Anticommuting sets for the transverse-field Ising model on an infinite decorated chain of four sites per cell

Each site has a spin ½ with Pauli matrices X, Y, Z, and a string is a product of these. H is the sum of h over all shifts of the site numbers by multiples of 4. Enclose the ground-state energy per cell, e₀, for
  (a) h = Z₁Z₂ + 2Z₁Z₃ + 2Z₁Z₄ + 2Z₁Z₅ + 2Z₂Z₄ + 2Z₂Z₅ − 3X₁ − 4X₂ − X₃ − 4X₄
  (b) h = −Z₁Z₂ − Z₁Z₃ − Z₁Z₄ − Z₁Z₅ − Z₂Z₄ − Z₂Z₅ − X₁ − X₂ − X₃ − X₄
  (c) h = −Z₁Z₂ + Z₁Z₃ − 3Z₁Z₄ − Z₁Z₅ − 3Z₂Z₄ − Z₂Z₅ − 5X₁ − 5X₂ − 5X₃ − 5X₄

Bounds are rounded outwards (lower ones down, upper ones up). Percentages come from the rounded numbers as printed.

(a) Giving each term its own lowest eigenvalue, e₀ ≥ −23. After averaging the state over shifts, a string and its shifts have the same mean. These terms anticommute:
  Z₁Z₂ with X₁, X₂
  Z₁Z₃ with X₁, X₃
  Z₁Z₄ with X₁, X₄
  Z₁Z₅ with X₁, X₅
  Z₂Z₄ with X₂, X₄
  Z₂Z₅ with X₂, X₅
A sum Σ aP of mutually anticommuting strings squares to Σ a², so it is at least −√(Σ a²). Splitting the terms into such groups,
  −3X₁ + 2Z₁Z₄ ≥ −√(9 + 4) = −√13
  −4X₂ + 2Z₂Z₅ ≥ −√(16 + 4) = −2√5
  −X₃ + 2Z₁Z₃ ≥ −√(1 + 4) = −√5
  −4X₄ + 2Z₂Z₄ ≥ −√(16 + 4) = −2√5
  Z₁Z₂ + 2Z₁Z₅ ≥ −3 (term by term)
and e₀ ≥ −3 − 5√5 − √13 ≥ −17.7859.

Putting a = ⟨P⟩ gives Σ⟨P⟩² ≤ 1 on any such set. These inequalities can be added with weights, even where the sets overlap. The weighted sets
  2 × {Z₁Z₂, X₂}
  2 × {Z₁Z₃, X₁}
  2 × {Z₁Z₃, X₃}
  4 × {Z₁Z₄, X₄}
  1 × {Z₂Z₄, X₂}
  3 × {Z₂Z₄, X₄}
  4 × {Z₁Z₅, X₁}
  4 × {Z₂Z₅, X₂}
add up to 2⟨Z₁Z₂⟩² + 4⟨Z₁Z₃⟩² + 4⟨Z₁Z₄⟩² + 4⟨Z₁Z₅⟩² + 4⟨Z₂Z₄⟩² + 4⟨Z₂Z₅⟩² + 6⟨X₁⟩² + 7⟨X₂⟩² + 2⟨X₃⟩² + 7⟨X₄⟩² ≤ 22. By Cauchy–Schwarz, with each squared coupling divided by its coefficient in that sum,
  ⟨h⟩² ≤ 22·(1/2 + 4/4 + 4/4 + 4/4 + 4/4 + 4/4 + 9/6 + 16/7 + 1/2 + 16/7) = 1859/7,
so e₀ ≥ −13√77/7 ≥ −16.2964.

For an upper bound, start from the state with X₁ = X₂ = X₃ = X₄ = 1, repeated every four sites. With c = cos θ and s = sin θ, U = exp(iθG/2) has U†PU = cP + i·sPG if P anticommutes with G. Apply U, with all its repeats, in turn for
  G = Y₁Z₃, c₁ = 15/17, s₁ = −8/17
  G = Z₁Y₄, c₂ = 24/25, s₂ = −7/25
  G = Y₂Z₅, c₃ = 24/25, s₃ = −7/25
Only products of the fixed strings have nonzero means in the starting state, so ⟨Z₁Z₂⟩ = ⟨Z₁Z₅⟩ = ⟨Z₂Z₄⟩ = 0, ⟨Z₁Z₃⟩ = s₁ = −8/17, ⟨Z₁Z₄⟩ = s₂ = −7/25, ⟨Z₂Z₅⟩ = s₃ = −7/25, ⟨X₁⟩ = c₁c₂c₃ = 1728/2125, ⟨X₂⟩ = c₃ = 24/25, ⟨X₃⟩ = c₁ = 15/17, ⟨X₄⟩ = c₂ = 24/25. This gives ⟨h⟩ = 2·(−8/17) + 2·(−7/25) + 2·(−7/25) − 3·(1728/2125) − 4·(24/25) − 15/17 − 4·(24/25) ≤ −13.0630.

Hence −16.2964 ≤ e₀ ≤ −13.0630, a gap of 25% of the trial energy's depth below the spectrum's mean (at 0). A ring of 12 sites gives −13.625 (uncertified).

(b) Term by term, e₀ ≥ −10. Grouping the terms,
  −X₁ − Z₁Z₂ ≥ −√(1 + 1) = −√2
  −X₂ − Z₂Z₄ ≥ −√(1 + 1) = −√2
  −X₃ − Z₁Z₃ ≥ −√(1 + 1) = −√2
  −X₄ − Z₁Z₄ ≥ −√(1 + 1) = −√2
  −Z₁Z₅ − Z₂Z₅ ≥ −2 (term by term)
and e₀ ≥ −2 − 4√2 ≥ −7.6569.

The weighted sets
  2 × {Z₁Z₂, X₁}
  1 × {Z₁Z₂, X₂}
  4 × {Z₁Z₃, X₃}
  3 × {Z₁Z₄, X₄}
  1 × {Z₂Z₄, X₂}
  2 × {Z₂Z₄, X₄}
  3 × {Z₁Z₅, X₁}
  3 × {Z₂Z₅, X₂}
add up to 3⟨Z₁Z₂⟩² + 4⟨Z₁Z₃⟩² + 3⟨Z₁Z₄⟩² + 3⟨Z₁Z₅⟩² + 3⟨Z₂Z₄⟩² + 3⟨Z₂Z₅⟩² + 5⟨X₁⟩² + 5⟨X₂⟩² + 4⟨X₃⟩² + 5⟨X₄⟩² ≤ 19. By Cauchy–Schwarz,
  ⟨h⟩² ≤ 19·(1/3 + 1/4 + 1/3 + 1/3 + 1/3 + 1/3 + 1/5 + 1/5 + 1/4 + 1/5) = 1577/30,
so e₀ ≥ −7.2503.

For an upper bound, take these blocks side by side (unnormalized, with Z = 1 on ↑), repeated every four sites:
  |↑↓⟩ + |↓↑⟩ + 7|↓↓⟩ on sites 2 and 5, with ⟨X₂⟩ = ⟨X₅⟩ = 14/51, ⟨Z₂⟩ = ⟨Z₅⟩ = −49/51, ⟨Z₂Z₅⟩ = 47/51
  |↑⟩ + 2|↓⟩ on site 3, with ⟨X₃⟩ = 4/5, ⟨Z₃⟩ = −3/5
  |↑⟩ + 4|↓⟩ on site 4, with ⟨X₄⟩ = 8/17, ⟨Z₄⟩ = −15/17
A term's mean is the product of its parts' means in the blocks. This gives ⟨h⟩ = −(−49/51)·(−49/51) − (−49/51)·(−3/5) − (−49/51)·(−15/17) − (−49/51)·(−49/51) − (−49/51)·(−15/17) − 47/51 − 14/51 − 14/51 − 4/5 − 8/17 ≤ −6.8593.

Hence −7.2503 ≤ e₀ ≤ −6.8593, a gap of 5.7% of the trial energy's depth below the spectrum's mean (at 0). A ring of 12 sites gives −6.916.

(c) Term by term, e₀ ≥ −30. Grouping the terms,
  −5X₁ − Z₁Z₂ ≥ −√(25 + 1) = −√26
  −5X₂ − 3Z₂Z₄ ≥ −√(25 + 9) = −√34
  −5X₃ + Z₁Z₃ ≥ −√(25 + 1) = −√26
  −5X₄ − 3Z₁Z₄ ≥ −√(25 + 9) = −√34
  −Z₁Z₅ − Z₂Z₅ ≥ −2 (term by term)
and e₀ ≥ −2 − 2√26 − 2√34 ≥ −23.8600.

The weighted sets
  2 × {Z₁Z₂, X₁}
  5 × {Z₁Z₃, X₃}
  2 × {Z₁Z₄, X₁}
  4 × {Z₁Z₄, X₄}
  4 × {Z₂Z₄, X₂}
  2 × {Z₂Z₄, X₄}
  2 × {Z₁Z₅, X₁}
  2 × {Z₂Z₅, X₂}
add up to 2⟨Z₁Z₂⟩² + 5⟨Z₁Z₃⟩² + 6⟨Z₁Z₄⟩² + 2⟨Z₁Z₅⟩² + 6⟨Z₂Z₄⟩² + 2⟨Z₂Z₅⟩² + 6⟨X₁⟩² + 6⟨X₂⟩² + 5⟨X₃⟩² + 6⟨X₄⟩² ≤ 23. By Cauchy–Schwarz,
  ⟨h⟩² ≤ 23·(1/2 + 1/5 + 9/6 + 1/2 + 9/6 + 1/2 + 25/6 + 25/6 + 25/5 + 25/6) = 2553/5,
so e₀ ≥ −22.5965.

For an upper bound, take these blocks side by side, repeated every four sites:
  6|↑↑↑⟩ + 3|↑↑↓⟩ + 4|↑↓↑⟩ + 4|↑↓↓⟩ + 4|↓↑↑⟩ + 4|↓↑↓⟩ + 4|↓↓↑⟩ + 7|↓↓↓⟩ on sites 1, 2 and 4, with ⟨X₁⟩ = ⟨X₂⟩ = 80/87, ⟨Z₁⟩ = ⟨Z₂⟩ = −10/87, ⟨X₄⟩ = 26/29, ⟨Z₁Z₂⟩ = 23/87, ⟨Z₁Z₄⟩ = ⟨Z₂Z₄⟩ = 10/29
  |↑⟩ + |↓⟩ on site 3, with ⟨X₃⟩ = 1, ⟨Z₃⟩ = 0
This gives ⟨h⟩ = −23/87 − 3·(10/29) − (−10/87)·(−10/87) − 3·(10/29) − (−10/87)·(−10/87) − 5·(80/87) − 5·(80/87) − 5 − 5·(26/29) ≤ −21.0379.

Hence −22.5965 ≤ e₀ ≤ −21.0379, a gap of 7.4% of the trial energy's depth below the spectrum's mean (at 0). A ring of 12 sites gives −21.311.